Hydrogen at the focus of a hard half spheroid

Let r₁ and r₂ be the distances from z = −1 and z = 1 on the axis. An electron is kept to r₁ + r₂ < 6 and z > 0, with ψ = 0 on the boundary and H = −½∇² − 1/r₂, in atomic units. Enclose E, the lowest level with L_z = 0, in the 3D continuum.

Bounds are rounded outwards (lower ones down, upper ones up), as are the least and greatest ratios before they are added. Gaps come from the printed numbers.

Removing the wall gives E ≥ −1/2. The ball of radius 1 about the nucleus fits inside, so a local-energy bound in it gives E ≤ 2.374. The ball of radius 3 contains the cavity, so a local-energy bound in it gives E ≥ −0.4240.

With ξ, η = (r₁ ± r₂)/2 and ψ = f(ξ)g(η), 2r₁r₂(H − ε)ψ/ψ = α(ξ) + β(η), where
  αf = (1 − ξ²)f″ − 2ξf′ − (2εξ² + 2ξ)f,
  βg = (η² − 1)g″ + 2ηg′ + (2εη² − 2η)g.
For positive f and g that vanish at the wall, min α + min β ≥ 0 proves E ≥ ε, and max α + max β ≤ 0 proves E ≤ ε, since (H − ε)ψ/ψ then has one sign (Barta). Put ξ = 1 + 2t in f and η = 1 − t in g, with derivatives in t from now on. When a quotient's numerator and denominator are expanded in t^j(1 − t)^(n − j), it is a weighted mean of the ratios of their coefficients.

At ε = −0.07:
  αf = −(t + t²)f″ − (1 + 2t)f′ − (1.86 + 3.44t − 0.56t²)f, and a finite α needs f″(1) = −(3/2)f′(1),
  f = (1 − t)(23 − 12t − t² + 3t³ − t⁴) = 23 − 35t + 11t² + 4t³ − 4t⁴ + t⁵,
  α = (−7.78 + 4.2t + 15.02t² − 33.86t³ + 20.98t⁴ + 5.12t⁵ − 0.56t⁶)/(23 − 12t − t² + 3t³ − t⁴),
  with ratios −7.78/23 ≈ −0.338, −42.48/126 ≈ −0.337, −80.68/284 ≈ −0.284, −87.38/339 ≈ −0.258, −65.18/227 ≈ −0.287, −20.1/81 ≈ −0.248, 3.12/12 ≈ 0.260.
  βg = −(2t − t²)g″ − (2 − 2t)g′ − (2.14 − 2.28t + 0.14t²)g, and a finite β needs g″(1) = 0,
  g = (1 − t)(27 − 7t + 3t² − t³ + t⁴) = 27 − 34t + 10t² − 4t³ + 2t⁴ − t⁵,
  β = (10.22 − 3.46t + 25.84t² − 50.04t³ + 25.16t⁴ + 2.42t⁵ − 0.14t⁶)/(27 − 7t + 3t² − t³ + t⁴),
  with ratios 10.22/27 ≈ 0.379, 57.86/155 ≈ 0.373, 161.84/373 ≈ 0.434, 223.12/481 ≈ 0.464, 148.78/351 ≈ 0.424, 50/138 ≈ 0.362, 10/23 ≈ 0.435.
Since −0.34 + 0.36 > 0, E ≥ −0.07.

At ε = −0.02:
  αf = −(t + t²)f″ − (1 + 2t)f′ − (1.96 + 3.84t − 0.16t²)f,
  f = (1 − t)(59 − 26t − 7t² + 8t³ − 2t⁴) = 59 − 85t + 19t² + 15t³ − 10t⁴ + 2t⁵,
  α = (−30.64 + 3.4t + 53t² − 82.96t³ + 32.08t⁴ + 8.96t⁵ − 0.32t⁶)/(59 − 26t − 7t² + 8t³ − 2t⁴),
  with ratios −30.64/59 ≈ −0.5193, −180.44/328 ≈ −0.5501, −389.6/748 ≈ −0.5209, −449.76/900 ≈ −0.4997, −324.4/605 ≈ −0.5362, −130.6/216 ≈ −0.6046, −16.48/32 ≈ −0.5150.
  βg = −(2t − t²)g″ − (2 − 2t)g′ − (2.04 − 2.08t + 0.04t²)g,
  g = (1 − t)(27 − 7t + 3t² − t³ + t⁴) = 27 − 34t + 10t² − 4t³ + 2t⁴ − t⁵,
  β = (12.92 − 9.56t + 30.24t² − 51.44t³ + 25.76t⁴ + 2.12t⁵ − 0.04t⁶)/(27 − 7t + 3t² − t³ + t⁴),
  with ratios 12.92/27 ≈ 0.4785, 67.96/155 ≈ 0.4385, 176.24/373 ≈ 0.4725, 232.32/481 ≈ 0.4830, 151.08/351 ≈ 0.4304, 50/138 ≈ 0.3623, 10/23 ≈ 0.4348.
Since −0.499 + 0.483 < 0, E ≤ −0.02.

Polynomials fitted to flatten α and β do better, and are checked exactly. Numerical solutions guide the fits and each ε. The ranges are taken at ε ≈ E, and gaps are relative to the free level's binding 1/2. Degree 2 gave no enclosure.
degree | range of α | range of β | lower | upper | relative gap | seconds
3 | 0.17 | 0.44 | −0.15 | 0.25 | 0.80 | 0.2
4 | 0.084 | 0.13 | −0.073 | 0.006 | 0.16 | 0.1
6 | 0.0030 | 0.0053 | −0.0435 | −0.0406 | 0.0058 | 0.1
8 | 9.6e-5 | 2.0e-4 | −0.04222 | −0.04211 | 2.2e-4 | 0.1
11 | 5.7e-7 | 1.4e-6 | −0.04217127 | −0.04217060 | 1.3e-6 | 0.1
15 | 6.1e-10 | 1.6e-9 | −0.04217094069 | −0.04217093992 | 1.5e-9 | 0.2
α and β approach the separation constants −0.4333 and 0.4333 (uncertified).

Scaling the wall and both foci together:
focus's z | lower | upper
0.7 | 0.74805 | 0.74806
0.9 | 0.12240 | 0.12241
1 | −0.04218 | −0.04217
1.4 | −0.34028 | −0.34027